18 free fermions in a polyomino of 16 squares

A B · C ·
D E F G ·
H I J K L
M N O P ·

A to P are unit squares. Spinless fermions fill the lowest 18 levels λₙ of the continuum −∇² in their union, which has hard walls. Bound each level and the total energy. Is Weyl's two-term formula a bound?

Bounds are rounded outwards (lower ones down, upper ones up). Gaps and percentages come from the printed numbers.

With area 16, the Li–Yau bound on the sum is 2π×18²/16 ≥ 127.2. Cutting the region into rectangles, and freeing each side that isn't entirely wall, lowers every level. A rectangle's levels are π² times the sum of (half-waves/length)² along x and y:

piece | size | hard on | levels/π²
AB | 2×1 | left, right, top | (1/2)² + (1/2)² = 1/2; 1 + (1/2)² = 5/4; too high: (1/2)² + (3/2)² = 5/2
C | 1×1 | left, right, top | 1 + (1/2)² = 5/4; too high: 1 + (3/2)² = 13/4
DEFGHIJKMNOP | 4×3 | left, bottom | (1/8)² + (1/6)² = 25/576; (3/8)² + (1/6)² = 97/576; (1/8)² + (1/2)² = 17/64; (3/8)² + (1/2)² = 25/64; (5/8)² + (1/6)² = 241/576; (5/8)² + (1/2)² = 41/64; (1/8)² + (5/6)² = 409/576; (7/8)² + (1/6)² = 457/576; (3/8)² + (5/6)² = 481/576; (7/8)² + (1/2)² = 65/64; (5/8)² + (5/6)² = 625/576; (9/8)² + (1/6)² = 745/576; (1/8)² + (7/6)² = 793/576; (7/8)² + (5/6)² = 841/576; too high: (3/8)² + (7/6)² = 865/576
L | 1×1 | right, bottom, top | (1/2)² + 1 = 5/4; too high: (3/2)² + 1 = 13/4

Hard partitions raise every level:

piece | size | levels/π²
AB | 2×1 | (1/2)² + 1 = 5/4; 1 + 1 = 2; too high: (3/2)² + 1 = 13/4
C, L | 1×1 | 1 + 1 = 2; too high: 1 + 2² = 5
DEFGHIJKMNOP | 4×3 | (1/4)² + (1/3)² = 25/144; (1/2)² + (1/3)² = 13/36; (1/4)² + (2/3)² = 73/144; (3/4)² + (1/3)² = 97/144; (1/2)² + (2/3)² = 25/36; (3/4)² + (2/3)² = 145/144; (1/4)² + 1 = 17/16; 1 + (1/3)² = 10/9; (1/2)² + 1 = 5/4; 1 + (2/3)² = 13/9; (3/4)² + 1 = 25/16; (5/4)² + (1/3)² = 241/144; (1/4)² + (4/3)² = 265/144; 1 + 1 = 2; too high: (5/4)² + (2/3)² = 289/144

Crouzeix–Raviart levels μₙ on triangles of diameter at most h give 1/λₙ ≤ 1/μₙ + (0.1893h)² (Liu). This proves λ₂₁ ≥ 21.3, which lets the Lehmann–Goerisch method turn 20 piecewise polynomial Ritz functions into lower bounds. Level by level, there are four lower bounds and two upper ones:

n | ≥ cut | ≥ enclosing 5×4 box | ≥ Liu | ≥ Lehmann | ≤ Ritz | ≤ partitioned
1 | 0.42 | 1.01 | 1.53 | 1.54463 | 1.54465 | 1.72
2 | 1.66 | 2.19 | 3.09 | 3.11107 | 3.11109 | 3.57
3 | 2.62 | 2.86 | 4.13 | 4.15712 | 4.15714 | 5.01
4 | 3.85 | 4.04 | 5.62 | 5.66377 | 5.66379 | 6.65
5 | 4.12 | 4.16 | 6.10 | 6.16405 | 6.16408 | 6.86
6 | 4.93 | 5.94 | 7.44 | 7.50320 | 7.50321 | 9.94
7 | 6.32 | 6.02 | 9.10 | 9.21831 | 9.21835 | 10.49
8 | 7.00 | 6.93 | 9.72 | 9.84377 | 9.84383 | 10.97
9 | 7.83 | 7.13 | 9.94 | 10.05219 | 10.05224 | 12.34
10 | 8.24 | 8.78 | 11.45 | 11.58675 | 11.58681 | 12.34
11 | 10.02 | 9.10 | 12.43 | 12.58623 | 12.58629 | 14.26
12 | 10.70 | 10.26 | 13.14 | 13.32020 | 13.32028 | 15.43
13 | 12.33 | 10.48 | 13.51 | 13.70294 | 13.70306 | 16.52
14 | 12.33 | 11.44 | 14.93 | 15.17664 | 15.17678 | 18.17
15 | 12.33 | 11.86 | 16.09 | 16.34316 | 16.34338 | 19.74
16 | 12.76 | 12.33 | 16.94 | 17.18127 | 17.18182 | 19.74
17 | 13.58 | 13.42 | 16.97 | 17.21906 | 17.21982 | 19.74
18 | 14.41 | 14.82 | 18.82 | 19.13032 | 19.13211 | 19.74

Below, bracketing sums the cut and partitioned columns, and the finer Liu row and the last row sum theirs. The other rows are separate runs. Rows with a polynomial degree use Lehmann–Goerisch and Ritz, on meshes that are plain or graded towards the re-entrant corners. Liu's totals are compared with the last upper bound.

method | size | total ≥ | total ≤ | gap/upper | time
bracketing | 4 and 4 pieces | 145 | 224 | 35% | –
Liu, h = 0.50 | 364 edges | 161.7 | – | 16% | 50 ms
Liu, h = 0.13 | 6064 edges | 190.9 | – | 1.3% | 0.6 s
degree 2 | 109 functions | no bound, as Ritz value 20 is 23.44 | 204.9 | – | 5 ms
degree 3 | 259 functions | 189.6 | 194.6 | 2.6% | 20 ms
degree 3, graded | 667 functions | 191.7 | 194.1 | 1.2% | 40 ms
degree 5, graded | 3071 functions | 193.5046 | 193.5088 | 0.0022% | 0.2 s

With perimeter 20, Weyl's (16λ − 20√λ)/(4π) = n − 1/2 gives 2.28, 3.52, 4.66, 5.74, 6.79, 7.81, 8.82, 9.80, 10.8, 11.7, 12.7, 13.7, 14.6, 15.5, 16.5, 17.4, 18.3, 19.2. It is over 0.6% too high for n = 1, 2, 3, 4, 5, 6, 9, 10, 11, 12, 13, 14, 15, 16 and 17 and over 0.6% too low for n = 7, so it bounds the levels from neither side. Its total is 200.